Necessary and sufficient conditions for the well sech²(r)/r to bind

In the continuum in three dimensions, H = −∇² − g v(r) (ħ = 1, mass ½), with v(r) = sech²(r)/r. For angular momenta ℓ = 0, 1, 2, 4, 6, 7 and 10, bound the coupling at which the first bound state appears.

Bounds and their coefficients are rounded outwards (lower bounds down, sufficient couplings up). The table of lower bounds and the errors come from the printed numbers.

With t = ln r and λ = ℓ + ½, a sector binds exactly when some w(t), which stands for √r times the radial function, has ∫(w′² + λ²w²) dt < g∫q w² dt, where q = r²v. Hölder's inequality and the sharp Sobolev inequality on the line then require g^p I(p) ≥ C(2λ)^(2p−1), with I(p) = ∫q^p dt and C = p^p Γ(p)²/((p − 1)^(p−1) Γ(2p)) (Glaser–Martin–Grosse–Thirring). p = 1 is Bargmann's condition.

I(1) = ∫ sech²(r) dr ≈ 1.00000, so g ≥ 1.9999λ
I(5/4) = ∫ r^(1/4) (sech(r))^(5/2) dr ≈ 0.712493, so g ≥ 3.3817λ^(6/5)
I(3/2) = ∫ √r sech³(r) dr ≈ 0.522274, so g ≥ 3.9377λ^(4/3)
I(2) = ∫ r sech⁴(r) dr ≈ 0.295431, so g ≥ 4.2488λ^(3/2)
I(3) = ∫ r² sech⁶(r) dr ≈ 0.105316, so g ≥ 4.0889λ^(5/3)
I(4) = ∫ r³ sech⁸(r) dr ≈ 0.0403109, so g ≥ 3.8294λ^(7/4)
I(6) = ∫ r⁵ sech¹²(r) dr ≈ 0.00651206, so g ≥ 3.4525λ^(11/6)
p → ∞ is Hardy's bound. q peaks at r ≈ 0.772, where dq/dr = (1 − 2r tanh(r)) sech²(r) vanishes, and q ≤ 0.44775 gives g ≥ 2.2333λ².

The resulting lower bounds on g are:
ℓ | p = 1 | 5/4 | 3/2 | 2 | 3 | 4 | 6 | ∞
0 | 0.999 | 1.47 | 1.562 | 1.502 | 1.28 | 1.13 | 0.968 | 0.558
1 | 2.99 | 5.50 | 6.76 | 7.80 | 8.036 | 7.78 | 7.26 | 5.02
2 | 4.99 | 10.1 | 13.3 | 16.7 | 18.82 | 19.033 | 18.52 | 13.9
4 | 8.99 | 20.5 | 29.2 | 40.5 | 50.1 | 53.2 | 54.411 | 45.2
6 | 12.9 | 31.9 | 47.7 | 70.4 | 92.5 | 101.3 | 106.77 | 94.3
7 | 14.9 | 37.9 | 57.8 | 87.2 | 117 | 130 | 138.8 | 125
10 | 20.9 | 56.8 | 90.5 | 144 | 205 | 234 | 257 | 246

As v never rises, the s wave also needs √g ∫√v dr ≥ π/2 (Calogero–Cohn), and ∫√v dr ≈ 2.36690 gives g ≥ 0.44.

Any trial w gives a sufficient coupling, the left side's integral over the right's. Calogero's has a kink at r = R, and the Sobolev optimizers are smooth.
ℓ = 0: √min(r/R, R/r) with R = 0.64 gives 1/0.53173, or 1.89. √sech(ln(r/0.59)) gives (3π/8)/0.741614, or 1.5886.
ℓ = 1: min(r/R, R/r)^(3/2) with R = 0.71 gives 3/0.26109, or 11.50. sech²(3 ln(r/0.64)/4) gives (24/5)/0.587497, or 8.171.
ℓ = 2: min(r/R, R/r)^(5/2) with R = 0.74 gives 5/0.16897, or 29.6. sech³(5 ln(r/0.68)/6) gives (64/7)/0.476988, or 19.168.
ℓ = 4: min(r/R, R/r)^(9/2) with R = 0.77 gives 9/0.097530, or 92.3. sech⁵(9 ln(r/0.72)/10) gives (1536/77)/0.365667, or 54.553.
ℓ = 6: min(r/R, R/r)^(13/2) with R = 0.77 gives 13/0.068212, or 191. sech⁸(13 ln(r/0.73)/16) gives (32768/935)/0.324810, or 107.90.
ℓ = 7: min(r/R, R/r)^(15/2) with R = 0.77 gives 15/0.059259, or 254. sech⁸(15 ln(r/0.74)/16) gives (98304/2431)/0.286531, or 141.129.
ℓ = 10: min(r/R, R/r)^(21/2) with R = 0.77 gives 21/0.042480, or 495. sech⁸(21 ln(r/0.75)/16) gives (688128/12155)/0.210438, or 269.1.

A validated node count gives the true thresholds, and relative errors are measured from the middle of its interval. The table has them for the better upper bound and for the best finite p above. Its last columns share out the latter's loss, unless that is negligible, between the two inequalities, in the true state (uncertified).
ℓ | between | upper bound's error | p | its error | Hölder's share | Sobolev's
0 | 1.58359 and 1.58360 | 0.32% | 3/2 | 1.4% | 81% | 19%
1 | 8.1240 and 8.1241 | 0.58% | 3 | 1.1% | 69% | 31%
2 | 19.1233 and 19.1234 | 0.23% | 4 | 0.47% | 70% | 30%
4 | 54.5090 and 54.5091 | 0.081% | 6 | 0.18% | 71% | 29%
6 | 107.756 and 107.757 | 0.13% | 6 | 0.92% | 58% | 42%
7 | 141.0790 and 141.0791 | 0.035% | 6 | 1.6% | 56% | 44%
10 | 267.84 and 267.85 | 0.47% | 6 | 4.0% | 54% | 46%

Where the rounded working above lands on a short decimal, the bound is taken one unit further out, to allow for the digits not shown.